Casimir inequalities for the spin-(1, ½, ½, ½, 1) Heisenberg chain of linked pentagons

Each cell n ∈ ℤ has spins aₙ, bₙ, cₙ, dₙ and fₙ of lengths 1, ½, ½, ½ and 1 (ħ = 1), and

H = Σₙ [2 (aₙ·bₙ + bₙ·dₙ + dₙ·fₙ + aₙ·cₙ + cₙ·fₙ) + fₙ·aₙ₊₁].

Bound the ground-state energy per cell, e, in exact rationals by adding angular momenta.

Bounds and percentage ranges are rounded outwards (lower ends down, upper ends up), but a fraction's decimal after ≈ is rounded to the nearest. The gap and percentages come from the printed bounds.

Averaged over n, let x = ⟨aₙ·bₙ + dₙ·fₙ⟩/2, y = ⟨bₙ·dₙ⟩, z = ⟨aₙ·cₙ + cₙ·fₙ⟩/2 and u = ⟨fₙ·aₙ₊₁⟩, so that e = 4x + 2y + 4z + u. A block here is two groups of spins, with one coupling inside each and one between them. The pairs in a group of total length A add up to [A(A + 1) − Σs(s + 1)]/2, and groups of lengths A ≥ B have a scalar product in [−B(A + 1), AB]. A block's lowest level, averaged over its images under the lattice's symmetries, is a linear inequality on the means, and a linear program combines these.

Single bonds give x ≥ −1, y ≥ −3/4, z ≥ −1 and u ≥ −2, so e ≥ −4 − 3/2 − 4 − 2 = −23/2 = −11.5.

Blocks of three spins:
- b₁·(a₁ + d₁) ≥ −½×(3/2 + 1), so x + y ≥ −5/4 (the last optimum had −7/4).
- f₁·(d₁ + a₂) ≥ −1×(3/2 + 1), so x + u ≥ −5/2 (was −3).
- c₁·(a₁ + f₁) ≥ −½×(2 + 1), so z ≥ −3/4 (was −1).
Then e = x + 2(x + y) + (x + u) + 4z ≥ −1 − 5/2 − 5/2 − 3 = −9. An optimal point is x = −1, y = −1/4, z = −3/4, u = −3/2.

Blocks of four spins:
- f₁·(c₁ + d₁ + a₂) ≥ −1×(2 + 1), so x + z + u ≥ −3 (was −13/4).
Then e = x + 2(x + y) + (x + z + u) + 3z ≥ −1 − 5/2 − 3 − 9/4 = −35/4 = −8.75. An optimal point is x = −1, y = −1/4, z = −3/4, u = −5/4. Such blocks of five or six gain nothing in x, y, z and u alone.

Bring in the uncoupled p = ⟨aₙ·dₙ + bₙ·fₙ⟩/2 and q = ⟨aₙ·fₙ⟩, which must cancel in the end:
- With a₁ + d₁ of length ½ or 3/2, 3 b₁·(a₁ + d₁) + a₁·d₁ is at least −9/4 − 1 = −13/4 or −15/4 + 1/2 = −13/4, so 3x + 3y + p ≥ −13/4.
- With a₁ + b₁ and d₁ + f₁ of lengths (½, ½), (½, 3/2), (3/2, ½) or (3/2, 3/2), −3 (a₁ + b₁)·(d₁ + f₁) + a₁·b₁ + 3 d₁·f₁ is at least −3/4 − 1 − 3 = −19/4, −9/4 − 1 + 3/2 = −7/4, −9/4 + 1/2 − 3 = −19/4 or −27/4 + 1/2 + 3/2 = −19/4, so 4x − 3y − 6p − 3q ≥ −19/4.
- With a₁ + f₁ of length 0, 1 or 2, 4 c₁·(a₁ + f₁) + a₁·f₁ is at least 0 − 2 = −2, −4 − 1 = −5 or −6 + 1 = −5, so 8z + q ≥ −5.
Then e = (1/8)x + (1/8)(x + y) + (3/4)(3x + 3y + p) + (1/8)(4x − 3y − 6p − 3q) + (x + z + u) + (3/8)(8z + q) ≥ −1/8 − 5/32 − 39/16 − 19/32 − 3 − 15/8 = −131/16 = −8.1875. An optimal point is x = −1, y = −1/4, z = −9/16, u = −23/16, p = 1/2, q = −1/2.

All two-group blocks of up to six among seven consecutive spins (ordered a₁, b₁, c₁, d₁, f₁, a₂, …), with 18 unknowns, give e ≥ −8.0590 from 13 inequalities, a separate certificate that is not printed. The uncoupled p and q were picked with hindsight, by trying subsets of the means in this program's certificate.

From above, take products of blocks in which two groups at full length are coupled to their least total spin. The projection theorem gives the moments, and a bond between blocks has their product. Periods of 1 and 2 cells were searched.
- Single spins, repeated every two cells: point a₁, f₁, b₂, c₂, d₂ up and b₁, c₁, d₁, a₂, f₂ down. Then x = −1/2, y = 1/4, z = −1/2 and u = −1, so e ≤ −9/2 = −4.5.
- Pairs, repeated every two cells: couple a₁ with b₁ to total spin ½, pointing up, so that ⟨a₁·b₁⟩ = −1, ⟨aᶻ₁⟩ = 2/3 and ⟨bᶻ₁⟩ = −1/6; likewise f₁ with d₁, pointing up; likewise a₂ with b₂, pointing down; likewise f₂ with d₂, pointing down; point c₂ up and c₁ down. Then x = −1, y = 1/36, z = −1/3 and u = −4/9, so e ≤ −103/18 ≈ −5.7222.
- Up to five spins, repeated every two cells: couple a₁ with b₁ + c₁ (spin 1) to a singlet, so that, for example, ⟨a₁·b₁⟩ = −1; couple d₁ + a₂ (spin 3/2) with f₁ + b₂ (spin 3/2) to a singlet, so that, for example, ⟨d₁·b₂⟩ = −5/12, ⟨f₁·a₂⟩ = −5/3 and ⟨d₁·f₁⟩ = −5/6; couple c₂ + d₂ (spin 1) with f₂ to a singlet, so that, for example, ⟨c₂·f₂⟩ = −1. Then x = (−2×1 − 2×5/6)/4 = −11/12, y = 0, z = (−2×1 + 2×0)/4 = −1/2 and u = (−5/3 + 0)/2 = −5/6, so e ≤ −13/2 = −6.5.

Numerically, locally translation-invariant density matrices on 9 spins certify e ≥ −7.494 (1 s for the best cluster tried), and a matrix-product state of bond dimension 32 certifies e ≤ −7.374 (2 s). The gap between the rational bounds −8.0590 (from all two-group blocks) and −13/2 is 1.56, about 21% of |e| ≈ 7.374. By the numerical bounds, the rational lower bound's own error is 36 to 44% of that gap.

The matrix-product state has x = −0.952, y = −0.028, z = −0.636, u = −0.968, p = −0.068 and q = 0.340 (uncertified). Its excess over −131/16 is the sum of each inequality's slack times its multiplier:

inequality | slack | multiplier | product
x ≥ −1 | 0.048 | 1/8 | 0.006
x + y ≥ −5/4 | 0.270 | 1/8 | 0.034
3x + 3y + p ≥ −13/4 | 0.242 | 3/4 | 0.182
4x − 3y − 6p − 3q ≥ −19/4 | 0.414 | 1/8 | 0.052
x + z + u ≥ −3 | 0.444 | 1 | 0.444
8z + q ≥ −5 | 0.252 | 3/8 | 0.095

These products, from the rounded means, add up to 0.813.

With coupling J on the u bonds, e = 4x + 2y + 4z + Ju. Leaving out the uncoupled pairs, the inequalities above give:

J | optimal x, y, z, u | e ≥
0 to 2 | −1, −1/4, −3/4, −5/4 | −15/2 − (5/4)J
2 to 4 | −1/2, −3/4, −3/4, −7/4 | −13/2 − (7/4)J
4 to 8 | −1/2, −3/4, −1/2, −2 | −11/2 − 2J